Frustrating spins 1 on a singly bridged pair of triangles

All 6 sites have spin s = 1. H = Σ J Sᵢ·Sⱼ over 7 bonds:
J = 4 on 3–4
J = 1 on 1–2, 1–3, 4–5, 4–6
J = x on 2–3, 5–6
As x rises from 0, bound the first point x* at which the ground state's total spin changes.

Bounds are rounded outwards (lower ones down, upper ones up), and the intercepts and slopes of the states' lines are rounded up. Percentages come from the printed bounds.

Write H = A + xB. For x ≤ 0, Lieb–Mattis applies to the sublattices {1,4} and {2,3,5,6}, of spins 2×1 = 2 and 4×1 = 4, so S = 2. Let E be the lowest energy with S = 2, and F that of the other 6 sectors. Certified diagonalization (<0.1 s) gives, at x = 0:
S | multiplets | energy ≥ | slope ⟨B⟩ ≤
0 | 15 | −10.281 | −1.494
1 | 36 | −10.755 | −0.386
2 | 40 | −11.429 | 1.693
3 | 29 | −9.956 | 1.602
4 | 15 | −7.587 | 1.384
5 | 5 | −1.718 | 1.591
The one sector left out has energy ≥ 7.999.

Split B into solvable pieces:
  S₂·S₃ ≥ −1×(1 + 1) = −2
  S₅·S₆ ≥ −1×(1 + 1) = −2
So B ≥ −2 − 2 = −4. By Weyl, F ≥ −10.755 − 4x while E's state at x = 0 gives E ≤ −11.428 + 1.693x, so x* ≥ 0.673/5.693 ≥ 0.118.

E and F are concave, so they lie above their chords and below their states' lines ⟨A⟩ + x⟨B⟩. The spin holds while one of E's lines is under F's chords, and has changed once one of F's lines is under E's chords. A coarse scan first finds the spin changed at x = 0.5, so start there.
x = 0.5: E ≥ −10.613 with line −11.388 + 1.552x, and F ≥ −11.078 (S = 0) with line −10.224 − 1.704x.
  −11.388 + 1.552x minus F's chord is −0.633 at 0 and 0.466 at 0.5, so x* ≥ 0.5×0.633/1.099 ≥ 0.287.
  S = 1's line from x = 0, −10.754 − 0.386x, minus E's chord is 0.675 at 0 and −0.334 at 0.5, so x* ≤ 0.5×0.675/1.009 ≤ 0.335.
x = 0.3: E ≥ −10.931 with line −11.417 + 1.623x, and F ≥ −10.884 (S = 1) with line −10.74 − 0.475x.
  [0, 0.3] is safe: at worst, at 0.3, −10.930 < −10.884.
  −11.417 + 1.623x minus F's chord is −0.0461 at 0.3 and 0.4725 at 0.5, so x* ≥ 0.3 + 0.2×0.0461/0.5186 ≥ 0.3177.
  −10.74 − 0.475x minus E's chord is 0.0485 at 0.3 and −0.3645 at 0.5, so x* ≤ 0.3 + 0.2×0.0485/0.413 ≤ 0.3235.
x = 0.325: E ≥ −10.8902 with line −11.4149 + 1.6149x, and F ≥ −10.8951 (S = 1) with line −10.7377 − 0.4839x.
  −11.4149 + 1.6149x minus F's chord is −0.04643 at 0.3 and 0.0050425 at 0.325, so x* ≥ 0.3 + 0.025×0.04643/0.0514725 ≥ 0.3225.
  −10.7377 − 0.4839x minus E's chord is 0.04813 at 0.3 and −0.0047675 at 0.325, so x* ≤ 0.3 + 0.025×0.04813/0.0528975 ≤ 0.3228.

So 0.3225 ≤ x* ≤ 0.3228. The width is 0.093% of the lower end, and Weyl's bound reached 37% of that end. To first order in x, S = 1 would cross at (−10.755 + 11.429)/(1.693 + 0.386) ≈ 0.324. Classical spins start to cant near 0.500. Further diagonalization finds a ground state with S = 1 at x = 0.324; S = 0 at x = 0.5, 1, 1.5, 2, 3, 5 and 10.